Boundary terms in a cluster bound for the Hubbard model on a two-dimensional net with four-rings, hexagons and four sites per cell at n = 1/2

Spin-½ electrons move on an infinite two-dimensional lattice with sites A, B, C and D in each cell. Each cell's bonds, with the far end's cell offset in brackets, are of four types:
  α: A–B
  β: A–D, B–C, C–B(0,1), D–A(0,1)
  γ: C–D
  δ: D–C(1,0)
Coordination numbers are 3 for A and B, and 4 for C and D.

  H = −Σ_bonds t T_ij + Σ_sites U d_i,

with T_ij = Σ_σ (c†_iσ c_jσ + h.c.), n_i = n_i↑ + n_i↓ and d_i = n_i↑ n_i↓. Here t = 1 and U = 2. There are n = 1/2 electrons per site, or 2 per cell, and e is the ground-state energy per site.

Take the cluster A00 B00 C00 D00 C10, with sites numbered 1 to 5 in that order. Sites are named by position, so B10 is site B of cell (1,0). Which equalities between the means of equivalent operators raise its lower bound on e most, starting from equal weights?

Bounds are rounded outwards (lower ones down, upper ones up). Gaps and percentages come from the printed numbers.

Averaging a ground state over the lattice's symmetries keeps its energy and gives equivalent terms equal means. The equivalent sites are A ~ B and C ~ D. So if a cluster operator h has the same total coefficient, for each type of term, as one cell of H − μ Σ n_i, then 4e − 2μ = ⟨h⟩, which is at least the lowest level λ of h over all sectors of particle number and Sᶻ. Each bound has its own best μ, and a cluster's means refer to a mixture of the lowest states of h with the right density. The cluster has the bonds α 12, β 14 23, γ 34, δ 45. Equal weights give
  h = −(T_12 + T_34 + T_45) − 2(T_14 + T_23) + 2(d_1 + d_2) + (4/3)(d_3 + d_4 + d_5) − μ[(n_1 + n_2) + (2/3)(n_3 + n_4 + n_5)],
and e ≥ −1.5744 at μ ≈ −1.17. The largest sector has 100 states. Some of the means that should agree are (uncertified)
  d_3 0.069, d_4 0.104, d_5 0.005;
  T_14 1.133, T_23 1.095;
  n_1 0.467, n_2 0.501;
  n_3 0.609, n_4 0.708, n_5 0.231.

Upper bounds come from trial states. Uncorrelated sites, filled at random so as to minimize just the on-site terms, have energy 0. A Hartree–Fock state with no appreciable local spins and about equal densities on equivalent sites gives e ≤ −1.1001. Separate strips holding 13/14 of the bonds, in matrix-product states of bond dimension 120, give e ≤ −1.0749. A gap is the distance from a lower bound to −1.1001, relative to the energy 1.1001 gained over the uncorrelated sites.

If operators F and G are equivalent in the lattice, a multiple of F − G may be added to h, and the best one forces ⟨F⟩ = ⟨G⟩. We write X_ij = Σ_σ (c†_iσ c_jσ + h.c.) n_i,−σ, Y_ij = Σ_σ (c†_iσ c_jσ + h.c.)(n_i,−σ − n_j,−σ)² and R_kij = c†_k↑ c†_k↓ (c_i↓ c_j↑ + c_j↓ c_i↑) + h.c. For the five types of operator whose means disagree most, among simple ones on up to three orbitals, imposing just the most violated relation gives
  n_4 − n_5, with mean 0.477: e ≥ −1.5257;
  X_45 − X_54, with mean 0.173: e ≥ −1.5476;
  Y_14 − Y_23, with mean 0.101: e ≥ −1.5737;
  d_4 − d_5, with mean 0.099: e ≥ −1.5405;
  n_4 T_13 − n_3 T_24, with mean 0.094: e ≥ −1.5726.
Each step below makes such trials and keeps the best, reoptimizing all coefficients. An arrow is a translation, and ~ another symmetry.
step | F | G | their sites | ⟨F⟩, ⟨G⟩ before | both after | lower bound | its rise as a share of the starting gap
1 | n_4 | n_5 | D00 ~ C10 | 0.708, 0.231 | 0.513 | −1.5257 | 10%
2 | n_2 T_13 | n_1 T_24 | B00 A00 C00 ~ A00 B00 D00 | 0.249, 0.151 | 0.196 | −1.5187 | 1.5%
3 | X_45 | X_54 | D00 C10 ~ C10 D00 | 0.182, 0.130 | 0.167 | −1.5164 | 0.5%
4 | X_31 | X_42 | C00 A00 ~ D00 B00 | 0.248, 0.204 | 0.221 | −1.5152 | 0.3%
5 | d_4 | d_5 | D00 ~ C10 | 0.056, 0.034 | 0.052 | −1.5089 | 1.3%
6 | n_4 T_23 | n_3 T_14 | D00 B00 C00 ~ C00 A00 D00 | 0.406, 0.378 | 0.396 | −1.5082 | 0.1%
7 | T_23 | T_14 | B00 C00 ~ A00 D00 | 0.998, 0.975 | 0.985 | −1.5081 | 0.02%
8 | T_13 | T_24 | A00 C00 ~ B00 D00 | 0.830, 0.808 | 0.818 | −1.5077 | 0.1%
9 | X_41 | X_32 | D00 A00 ~ C00 B00 | 0.232, 0.210 | 0.226 | −1.5071 | 0.1%
10 | R_314 | R_423 | C00 A00 D00 ~ D00 B00 C00 | 0.147, 0.143 | 0.145 | −1.5071 | 0%

At step 5 the largest mismatch, 0.023 between n_4 T_13 and n_3 T_24, would have gained 0.0002, against 0.0063 for the one kept. Steps 2, 3, 4, 6, 8, 9 and 10 bring in operators that h did not contain. Rounded to three decimals, the final certificate, at μ = −1.398, adds to h
  0.756(n_4 − n_5) + 0.129(n_2 T_13 − n_1 T_24) − 0.187(X_45 − X_54) + 0.098(X_31 − X_42) + 1.541(d_4 − d_5) + 0.101(n_4 T_23 − n_3 T_14) + 0.276(T_23 − T_14) + 0.179(T_13 − T_24) + 0.228(X_41 − X_32) + 0.081(R_314 − R_423).
With 0, 1, 2, … electrons the lowest levels are about 0.00, −1.80, −3.232, −3.232, −3.232, −2.53, −1.39, 1.93, 6.12, 12.37, 19.18. The proved minimum gives e ≥ [−3.2325 − 1.398 × 2]/4 ≥ −1.5072. A separate certificate, not shown, has less rounded coefficients, and its own minimum over all particle numbers gives −1.5071.

Optimizing the weights of H's terms imposes 7 relations and gives −1.5093. Whole families, with S_i the spin at i, P_ij = c†_i↑ c†_i↓ c_j↓ c_j↑ + h.c. and S_ij = ½ c†_i σ c_j + h.c. (σ being the Pauli matrices), add to that:
family | more relations | lower bound | share of that gap closed
+ X_ij | 7 | −1.5072 | 0.5%
+ T_ij | 1 | −1.5074 | 0.5%
+ n_k T_ij | 6 | −1.5075 | 0.4%
+ R_kij | 6 | −1.5075 | 0.4%
+ Y_ij | 2 | −1.5077 | 0.4%
+ n_k S_i·S_j | 6 | −1.5077 | 0.4%
+ S_k·S_ij | 6 | −1.5078 | 0.4%
+ S_i·S_j | 2 | −1.5078 | 0.4%
+ d_k T_ij | 6 | −1.5081 | 0.3%
+ P_ij | 2 | −1.5082 | 0.3%
+ n_i n_j | 2 | −1.5082 | 0.3%
+ n_i d_j | 7 | −1.5082 | 0.3%
+ n_k n_i n_j | 2 | −1.5084 | 0.2%
+ the families on up to two orbitals together | 25 | −1.5070 | 0.6%
+ the families on up to three orbitals together | 63 | −1.5070 | 0.6%
The first eight families' largest mismatches at the optimized weights are X_31 0.223 against X_42 0.193; T_13 0.876 against T_24 0.759; n_4 T_13 0.277 against n_3 T_24 0.210; R_314 0.168 against R_423 0.139; Y_13 0.387 against Y_24 0.320; n_3 S_2·S_4 0.003 against n_4 S_1·S_3 −0.004; S_4·S_23 −0.160 against S_3·S_14 −0.185; S_2·S_4 −0.070 against S_1·S_3 −0.093.
The families d_i d_j and d_k S_i·S_j, with eight relations in all, gain next to nothing alone and have no row. The last row took <0.1 s from a warm start, and the ten chosen relations reach 99.9% of its gain over their starting point.

The gap 0.4069 of the best bound splits among the terms of H by the difference of their uncertified means:
term | coefficient per site | mean in the bound | in the best trial state | part of the gap
d_i on A and B | 1 | 0.0340 | 0.0481 | 0.014
d_i on C and D | 1 | 0.0518 | 0.0788 | 0.027
T_ij on α bonds | −0.25 | 0.7879 | 0.7573 | 0.008
T_ij on β bonds | −1 | 0.9854 | 0.6637 | 0.322
T_ij on γ bonds | −0.25 | 0.8520 | 0.8472 | 0.001
T_ij on δ bonds | −0.25 | 0.7897 | 0.6492 | 0.035

Result: −1.5070 ≤ e ≤ −1.1001, a gap of 37%. The lower bound comes from adding the families on up to two orbitals together, by a separate certificate that is not shown.